Borromean windows of ABCD and its parts, in Morse wells

Particles move in the three-dimensional continuum at zero total momentum, with H = Σkᵢpᵢ² + gΣxᵢⱼ v(rᵢⱼ), p = −i∇ and v(r) = exp(−2r) − exp(−r). Here k = ħ²/2m is 1 for A, 1/4 for B, 1/4 for C and 1 for D, and x is 1 for AB, 0.85 for AC, 1.6 for AD, 0.4 for BC, 0 for BD and 0.5 for CD. For ABC, ABD, ACD, BCD and ABCD, numbered as written, bound the critical g above which H has negative spectrum. Which can be bound while none of their parts is?

Bounds are rounded outwards (lower ones down, upper ones up), which can only narrow a proved window. The table's ratios come from the printed bounds, and are also rounded outwards.

Counting nodes at zero energy shows that p² + gv first binds at g₀ ∈ [1.8283, 1.8284]. So a pair binds at g₀(kᵢ + kⱼ)/x, which is in [2.285, 2.286] for AB, [2.688, 2.689] for AC, [2.285, 2.286] for AD, [2.285, 2.286] for BC and [4.570, 4.571] for CD.
If the kinetic energy T is at least Σaᵢⱼpᵢⱼ², with each pᵢⱼ conjugate to rᵢⱼ, then H ≥ 0 for g ≤ g₀ min(a/x). The naive shares (kᵢ + kⱼ)/(number of bodies − 1) drop each pair's overall motion, and Hall and Post's (kᵢ + kⱼ)(mᵢ + mⱼ)/Σm do not. Better still, take a simplex with squared edges Dᵢⱼ, put (Dⱼₗ − Dᵢₗ)/2Dᵢⱼ of each spectator's pₗ into pᵢⱼ, match T whenever pᵢ = −pⱼ and the rest vanish, and tune D until a is nearly proportional to x. Shares and their equations are exact rationals, used unrounded, and decimals of a/x are rounded down. In the other direction, a trial state has negative energy above g = ⟨T⟩/⟨−Σxv⟩.

ABC. For AB, AC and BC, the naive a/x = (5/8, 25/34, 5/8) gives 1.142, and Hall and Post's (25/36, 0.8169, 10/9) gives 1.269. Edges D₁₂ = 37, D₁₃ = 39 and D₂₃ = 24 give p₁₂ = (p₁ − p₂)/2 − (15/74)p₃, p₁₃ = (p₁ − p₃)/2 − (1/6)p₂ and p₂₃ = (p₂ − p₃)/2 + (1/24)p₁. Matching needs
a₁₂ + (4/9) a₁₃ + 0.2101 a₂₃ ≈ 1.25
0.4938 a₁₂ + a₁₃ + 0.2934 a₂₃ ≈ 1.25
0.0884 a₁₂ + (1/9) a₁₃ + a₂₃ ≈ 0.5
so T ≈ 0.8546 p₁₂² + 0.7272 p₁₃² + 0.3437 p₂₃². Now a/x ≥ (0.8546, 0.8554, 0.8591), and nothing binds up to 1.562. A Gaussian with ⟨r²⟩ ≈ (20.8, 22.0, 14.6) has ⟨T⟩ ≤ 0.2199 and ⟨Σxv⟩ ≤ −0.09422, so its energy is negative from g = 2.334.

ABD. For AB and AD, the naive a/x = (5/8, 5/8) gives 1.142, and Hall and Post's (25/24, 5/12) gives only 0.761. Edges D₁₂ = 42, D₁₃ = 67 and D₂₃ = 71 give p₁₂ = (p₁ − p₂)/2 + (1/21)p₃, p₁₃ = (p₁ − p₃)/2 + (29/134)p₂ and p₂₃ = (p₂ − p₃)/2 + (25/142)p₁. Matching needs
a₁₂ + 0.0804 a₁₃ + 0.1049 a₂₃ ≈ 1.25
0.2046 a₁₂ + a₁₃ + 0.4571 a₂₃ ≈ 2
0.2999 a₁₂ + 0.5133 a₁₃ + a₂₃ ≈ 1.25
so T ≈ 1.107 p₁₂² + 1.769 p₁₃² + 0.01026 p₂₃². Now a/x ≥ (1.106, 1.105), and nothing binds up to 2.020. A Gaussian with ⟨r²⟩ ≈ (17.0, 21.6, 25.1) has ⟨T⟩ ≤ 0.3318 and ⟨Σxv⟩ ≤ −0.1097, so its energy is negative from g = 3.025.

ACD. For AC, AD and CD, the naive a/x = (25/34, 5/8, 5/4) gives 1.142, and Hall and Post's (1.225, 5/12, 25/12) gives only 0.761. Edges D₁₂ = 6, D₁₃ = 7 and D₂₃ = 7 give p₁₂ = (p₁ − p₂)/2, p₁₃ = (p₁ − p₃)/2 + (1/14)p₂ and p₂₃ = (p₂ − p₃)/2 + (1/14)p₁. Matching needs
a₁₂ + (9/49) a₁₃ + (9/49) a₂₃ = 5/4
(1/4) a₁₂ + a₁₃ + (16/49) a₂₃ = 2
(1/4) a₁₂ + (16/49) a₁₃ + a₂₃ = 5/4
so T = (104/121) p₁₂² + (196/121) p₁₃² + (245/484) p₂₃². Now a/x ≥ (1.011, 1.012, 1.012), and nothing binds up to 1.848. A Gaussian with ⟨r²⟩ ≈ (17.8, 20.2, 20.4) has ⟨T⟩ ≤ 0.3451 and ⟨Σxv⟩ ≤ −0.1255, so its energy is negative from g = 2.750.

BCD. For BC and CD, the naive a/x = (5/8, 5/4) gives 1.142, and Hall and Post's (10/9, 25/18) gives 2.031. Better, D's motion relative to BC has the kinetic coefficient 9/8, which its own pairs can share, and that holds them unbound up to g₀ × (9/8)/0.5 ≥ 4.113. So BC's bound, 2.285, applies to BCD too.

ABCD. For AB, AC, AD, BC and CD, the naive a/x = (5/12, 0.4901, 5/12, 5/12, 5/6) gives 0.761, and Hall and Post's (5/8, 25/34, 1/4, 1, 5/4) gives only 0.457. Edges D₁₂ = 108, D₁₃ = 111, D₁₄ = 228, D₂₃ = 74, D₂₄ = 217 and D₃₄ = 209 give p₁₂ = (p₁ − p₂)/2 − (37/216)p₃ − (11/216)p₄, p₁₃ = (p₁ − p₃)/2 − (17/111)p₂ − (19/222)p₄, p₁₄ = (p₁ − p₄)/2 + (109/456)p₂ + (49/228)p₃, p₂₃ = (p₂ − p₃)/2 + (3/148)p₁ − (2/37)p₄, p₂₄ = (p₂ − p₄)/2 + (60/217)p₁ + (135/434)p₃ and p₃₄ = (p₃ − p₄)/2 + (117/418)p₁ + (13/38)p₂. Matching needs
a₁₂ + 0.4266 a₁₃ + 0.0681 a₁₄ + 0.2301 a₂₃ + 0.0500 a₂₄ + 0.0039 a₃₄ ≈ 1.25
0.4506 a₁₂ + a₁₃ + 0.0813 a₁₄ + 0.2707 a₂₃ + 0.0012 a₂₄ + 0.0484 a₃₄ ≈ 1.25
0.3035 a₁₂ + 0.3429 a₁₃ + a₁₄ + 0.0055 a₂₃ + 0.6029 a₂₄ + 0.6083 a₃₄ ≈ 2
0.1080 a₁₂ + 0.1203 a₁₃ + 0.00058 a₁₄ + a₂₃ + 0.0357 a₂₄ + 0.0249 a₃₄ ≈ 0.5
0.2017 a₁₂ + 0.0046 a₁₃ + 0.5462 a₁₄ + 0.3070 a₂₃ + a₂₄ + 0.7091 a₃₄ ≈ 1.25
0.0145 a₁₂ + 0.1717 a₁₃ + 0.5111 a₁₄ + 0.1989 a₂₃ + 0.6578 a₂₄ + a₃₄ ≈ 1.25
so T ≈ 0.7970 p₁₂² + 0.6809 p₁₃² + 1.274 p₁₄² + 0.3210 p₂₃² + 0.006463 p₂₄² + 0.4021 p₃₄². Now a/x ≥ (0.7969, 0.8010, 0.7964, 0.8024, 0.8042), and nothing binds up to 1.456. A Gaussian with ⟨r²⟩ ≈ (17.3, 17.4, 28.0, 12.9, 28.3, 26.4) has ⟨T⟩ ≤ 0.3864 and ⟨Σxv⟩ ≤ −0.1753, so its energy is negative from g = 2.205.

Sums of correlated Gaussians (their number and time in brackets) give upper bounds. A cluster also has negative spectrum once any part of it does, which gives the better upper bound 2.286 for BCD (from BC). The last column is the critical g relative to the g at which one of the cluster's pairs first binds, so it is at most 1.
cluster | critical g ≥ | ≤, small basis | ≤, large basis | ratio
ABC | 1.562 | 1.896 (8, 0.1 s) | 1.872 (32, 0.8 s) | [0.683, 0.820]
ABD | 2.020 | 2.284 (8, 0.2 s) | 2.232 (32, 0.7 s) | [0.883, 0.977]
ACD | 1.848 | 2.212 (8, 0.1 s) | 2.177 (32, 0.8 s) | [0.808, 0.953]
BCD | 2.285 | 2.302 (8, 0.1 s) | 2.291 (32, 0.7 s) | [0.999, 1.000]
ABCD | 1.456 | 1.850 (10, 0.3 s) | 1.815 (48, 4.0 s) | [0.636, 0.795]
ABC is bound with no bound part for 1.872 < g ≤ 2.285. ABD is bound with no bound part for 2.232 < g ≤ 2.285. ACD is bound with no bound part for 2.177 < g ≤ 2.285. BCD has exactly the critical g of BC, and so no window. ABCD has negative spectrum before any pair does, but ABC is only excluded up to 1.562, so which of them binds first is undecided.